A sum of squares for a Heisenberg magnet on a graph of five sites and seven bonds

Site i has spin sᵢ and spin vector Sᵢ (ħ = 1). Enclose the lowest eigenvalue E₀ of
  (a) H = S₁·S₂ + 4S₁·S₃ + 4S₁·S₄ + S₂·S₅ + S₃·S₄ + 4S₃·S₅ + 4S₄·S₅, with all spins 1/2
  (b) H = S₁·S₂ + S₁·S₃ + 3S₁·S₄ + S₂·S₅ + 3S₃·S₄ + S₃·S₅ + 2S₄·S₅, with all spins 1/2

Bounds are rounded outwards (lower ones down, upper ones up). Percentages come from the rounded numbers as printed.

(a) The aim is to write the energy as a constant plus squares A†A, whose means cannot be negative. Write [i j] for 4Sᵢ·Sⱼ. For spins ½, [i j]² = 3 − 2[i j] and [i j][j k] + [j k][i j] = 2[i k]. H is unchanged by the site permutations (1 5) and (3 4). Average the ground state over the group that these generate, and write ≃ between operators that then have equal means. Let K = 4H ≃ 2[1 2] + 16[1 3] + [3 4], and take
  A₁ = 3[1 2] + 5[2 3] + 3[2 4] + 3[2 5]
    A₁² = 156 − 18[1 2] + 30[1 3] + 18[1 4] + 18[1 5] − 50[2 3] + 30[3 4] + 30[3 5] − 18[2 4] + 18[4 5] − 18[2 5] ≃ 156 − 36[1 2] + 96[1 3] + 18[1 5] − 68[2 3] + 30[3 4]
  A₂ = 12 + [2 5] + 3[3 5] + 3[4 5]
    A₂² = 201 + 22[2 5] + 54[3 5] + 54[4 5] + 6[2 3] + 6[2 4] + 18[3 4] ≃ 201 + 22[1 2] + 108[1 3] + 12[2 3] + 18[3 4]
Let W = A₁² + 6A₂², and compare it with the energy term by term:
operator | coefficient in W | in 48K
[1 2] | −36 + 6·22 = 96 | 96
[1 3] | 96 + 6·108 = 744 | 768
[3 4] | 30 + 6·18 = 138 | 48
[1 5] | 18 | 0
[2 3] | −68 + 6·12 = 4 | 0
1 | 156 + 6·201 = 1362 | 0
So 48K ≃ W − 1362 + 24[1 3] − 90[3 4] − 18[1 5] − 4[2 3]. As ⟨W⟩ ≥ 0 and each bracket is −3 or 1, 4E₀ ≥ (−1362 − 72 − 90 − 18 − 4)/48 = −773/24 ≥ −32.2084.

For an upper bound, take the state with
  S₃ + S₄ (spin 1) and S₁ + S₅ (spin 1) coupled to spin 0, with scalar product −2
  S₂ᶻ = 1/2
In a group of sites at its largest spin p, Sᵢ acts as sᵢ/p times the group's spin, and an inner bond gives sᵢsⱼ. A bond between separate factors of the state gives ⟨Sᵢᶻ⟩⟨Sⱼᶻ⟩. This gives ⟨H⟩ = 4·(−1/2) + 4·(−1/2) + 1/4 + 4·(−1/2) + 4·(−1/2) = −31/4 = −7.75.

Hence −8.0521 ≤ E₀ ≤ −7.75, a gap of 3.9% of the trial energy's depth below the spectrum's mean (at 0). Numerically (uncertified) E₀ ≈ −7.8875, so the lower bound has 54% of the slack.

(b) Let K = 4H = [1 2] + [1 3] + 3[1 4] + [2 5] + 3[3 4] + [3 5] + 2[4 5], and take
  A₁ = 7 + [1 3] + 2[1 4] + 2[3 4] + [4 5]
    A₁² = 79 + 20[1 3] + 24[1 4] + 24[3 4] + 12[4 5] + 2[1 3][4 5] + 4[1 5] + 4[3 5]
  A₂ = 3 + [1 2] + [1 5] + [2 5]
    A₂² = 18 + 6[1 2] + 6[1 5] + 6[2 5]
  A₃ = 8 − 3[1 3] − 2[1 5] + [3 5] + 2[4 5]
    A₃² = 118 − 70[1 3] − 46[1 5] + 26[3 5] + 24[4 5] − 12[1 3][4 5] − 8[1 4] + 4[3 4]
Let W = 6A₁² + 8A₂² + A₃²:
operator | in W | in 48K
[1 2] | 8·6 = 48 | 48
[1 3] | 6·20 − 70 = 50 | 48
[1 4] | 6·24 − 8 = 136 | 144
[2 5] | 8·6 = 48 | 48
[3 4] | 6·24 + 4 = 148 | 144
[3 5] | 6·4 + 26 = 50 | 48
[4 5] | 6·12 + 24 = 96 | 96
[1 3][4 5] | 6·2 − 12 = 0 | 0
[1 5] | 6·4 + 8·6 − 46 = 26 | 0
1 | 6·79 + 8·18 + 118 = 736 | 0
So 48K = W − 736 − 2[1 3] + 8[1 4] − 4[3 4] − 2[3 5] − 26[1 5]. Thus 4E₀ ≥ (−736 − 2 − 24 − 4 − 2 − 26)/48 = −397/24 ≥ −16.5417.

For an upper bound, take −2a + 3b − c, where a = (1,2)(3,4), b = (1,4)(2,5), c = (1,5)(2,3) are products of singlets (↑↓ − ↓↑)/√2, with the free spin up. Between two of them, Sᵢ·Sⱼ is −3/4 or 3/4 times the overlap if their bonds link i to j in an odd or even number of steps, and otherwise 0. So
  ⟨a|H|a⟩ = (3/4)(−1 − 3) = −3
  ⟨a|b⟩ = −1/4, ⟨a|H|b⟩ = (−3/16)(−1 + 1 − 3 − 1 − 3 + 1 − 2) = 3/2
  ⟨a|c⟩ = −1/4, ⟨a|H|c⟩ = (−3/16)(−1 + 1 − 3 + 1 − 3 − 1 + 2) = 3/4
  ⟨b|H|b⟩ = (3/4)(−3 − 1) = −3
  ⟨b|c⟩ = 1/4, ⟨b|H|c⟩ = (3/16)(1 − 1 − 3 − 1 + 3 + 1 + 2) = 3/8
  ⟨c|H|c⟩ = (3/4)(0) = 0
and ⟨H⟩ = [4·(−3) − 12·(3/2) + 4·(3/4) + 9·(−3) − 6·(3/8)]/[4 − 12·(−1/4) + 4·(−1/4) + 9 − 6·(1/4) + 1] = −225/58 ≤ −3.8793.

Hence −4.1355 ≤ E₀ ≤ −3.8793, a gap of 6.6% of the trial energy's depth below the spectrum's mean (at 0). Numerically E₀ ≈ −3.8867, so the lower bound has 97% of the slack.